Temple's bound for an excited level of H₉⁸⁺ as a piece of the square lattice

Nuclei 1–9, each of charge 1, are fixed in the xy plane at (0,0), (0,1), (1,0), (1,1), (1,2), (2,1), (2,2), (2,3) and (3,2), in units of 1.2. An electron in ℝ³, at distances r₁, …, r₉ from them, has H = −½Δ − 1/r₁ − … − 1/r₉ in atomic units. We enclose the lowest level E that transforms like z under C₂v, about the centroid, from a trial function's mean ⟨H⟩ and variance σ².

Bounds are rounded outwards (lower ones down, upper ones up), and gaps come from the printed numbers. Each basis's ⟨H⟩ and Eckart's numerator are rounded up, and ρ and Eckart's denominator down.

The point group C₂v makes the sites within {2,3}, {5,6} and {8,9} equivalent. The distances, which the sums use unrounded, are
site | to 1 | to 2,3 | to 4 | to 5,6 | to 7 | to 8,9 | others' charge/distance, summed
1 | – | 1.2 (×2) | 1.70 | 2.68 (×2) | 3.39 | 4.33 (×2) | 3.76
2 | 1.2 | 1.70 | 1.2 | 1.70, 2.4 | 2.68 | 3.39, 3.79 | 4.19
4 | 1.70 | 1.2 (×2) | – | 1.2 (×2) | 1.70 | 2.68 (×2) | 5.26
5 | 2.68 | 1.70, 2.4 | 1.2 | 1.70 | 1.2 | 1.70, 2.4 | 4.64
7 | 3.39 | 2.68 (×2) | 1.70 | 1.2 (×2) | – | 1.2 (×2) | 4.96
8 | 4.33 | 3.39, 3.79 | 2.68 | 1.70, 2.4 | 1.2 | 1.70 | 3.59

All trial functions below have E's symmetry. If ρ is at most the next level of that symmetry, then ⟨(H−E)(H−ρ)⟩ ≥ 0, so E ≥ ⟨H⟩ − σ²/(ρ − ⟨H⟩) once ⟨H⟩ < ρ. Birman–Schwinger with N Sturmian shells on each of the 9 sites and a bounded tail certifies these floors under the first three such levels:
N | lowest | second | third | time
2 | −5.36 | −5.22 | −5.05 | 70 ms
4 | −3.81 | −3.33 | −2.83 | 60 ms
6 | −3.70 | −3.08 | −2.48 | 0.1 s
8 | −3.69 | −3.05 | −2.44 | 0.3 s
12 | −3.680 | −3.043 | −2.424 | 3.0 s
So take ρ = −3.05.

Now give each site Gaussians with exponents 0.025×2.5ʲ, j = 0–16 for p, 0–7 for d and 2–5 for f, and keep their combinations of that symmetry; the interval integrals take 67 s. Temple uses the Ritz vector, and Lehmann's bound is Temple's maximized over the basis, which grows in j or in angular momentum, whichever gives the smaller σ². The split is the percentage of σ² within 0.08 of a site, from 0.08 to 0.8, and beyond 0.8 (uncertified).
basis | size | ⟨H⟩ | σ² ≤ | split | Temple | Lehmann | its gap/(−E)
p, j≤4 | 30 | −3.670 | 0.0696 | 1/63/36 | −3.79 | −3.78 | 3.0%
p, j≤6 | 42 | −3.6735 | 0.0318 | 2/47/51 | −3.725 | −3.720 | 1.3%
pd, j≤6 | 105 | −3.67861 | 0.00633 | 9/63/28 | −3.6887 | −3.6885 | 0.27%
pd, j≤8 | 126 | −3.67865 | 0.00321 | 5/40/55 | −3.6838 | −3.6835 | 0.13%
pdf, j≤8 | 186 | −3.678950 | 0.000361 | 53/27/20 | −3.67953 | −3.67949 | 0.015%
pdf, j≤11 | 204 | −3.678950 | 0.000123 | 3/37/60 | −3.67915 | −3.67913 | 0.0049%
pdf, j≤16 | 234 | −3.678950 | 0.000122 | 3/37/60 | −3.67915 | −3.67912 | 0.0046%
In the last row Temple's bound is 0.000122/0.629 ≈ 0.00019 under ⟨H⟩, and beats the Sturmian floor −3.680.

Raising the top exponent from 38 to 596 divides σ² by 2.9 and lifts Temple's bound by 0.00038, while the unrounded ⟨H⟩ moves by 4×10⁻⁷.

Leaving out some of the 234 functions moves the two unrounded bounds as follows:
left out | ⟨H⟩ rises by | Lehmann falls by
j>8 | 4.5×10⁻⁷ | 0.00037
exponents up to 0.0625 | 2.1×10⁻⁶ | 1.7×10⁻⁵
d | 0.0014 | 0.0061
f | 0.00030 | 0.0040
those on {1} | 5.6×10⁻⁵ | 0.00067
those on {2,3} | 0.00037 | 0.0025
those on {4} | 0.0018 | 0.015
those on {5,6} | 0.0012 | 0.019
those on {7} | 0.00084 | 0.0042
those on {8,9} | 9.2×10⁻⁵ | 0.00090

The second level's floor from N = 2, −5.22, is under E itself and can't serve as ρ. With ρ = −3.33 from N = 4, Temple's last gap would be 0.00035 in place of 0.00019. Lehmann's method with two levels under ρ = −2.43 gives E ≥ −3.67904. Its floor for the second level of this symmetry, with the second Ritz value, puts that level in [−3.04186, −3.04166], which is [0.63709, 0.63738] above E. By Eckart's inequality, at most (⟨H⟩ − E)/(ρ − E) ≤ 9.0×10⁻⁵/0.629 ≤ 0.00015 of the last Ritz vector's squared norm lies outside the true state. Altogether −3.67904 ≤ E ≤ −3.67895.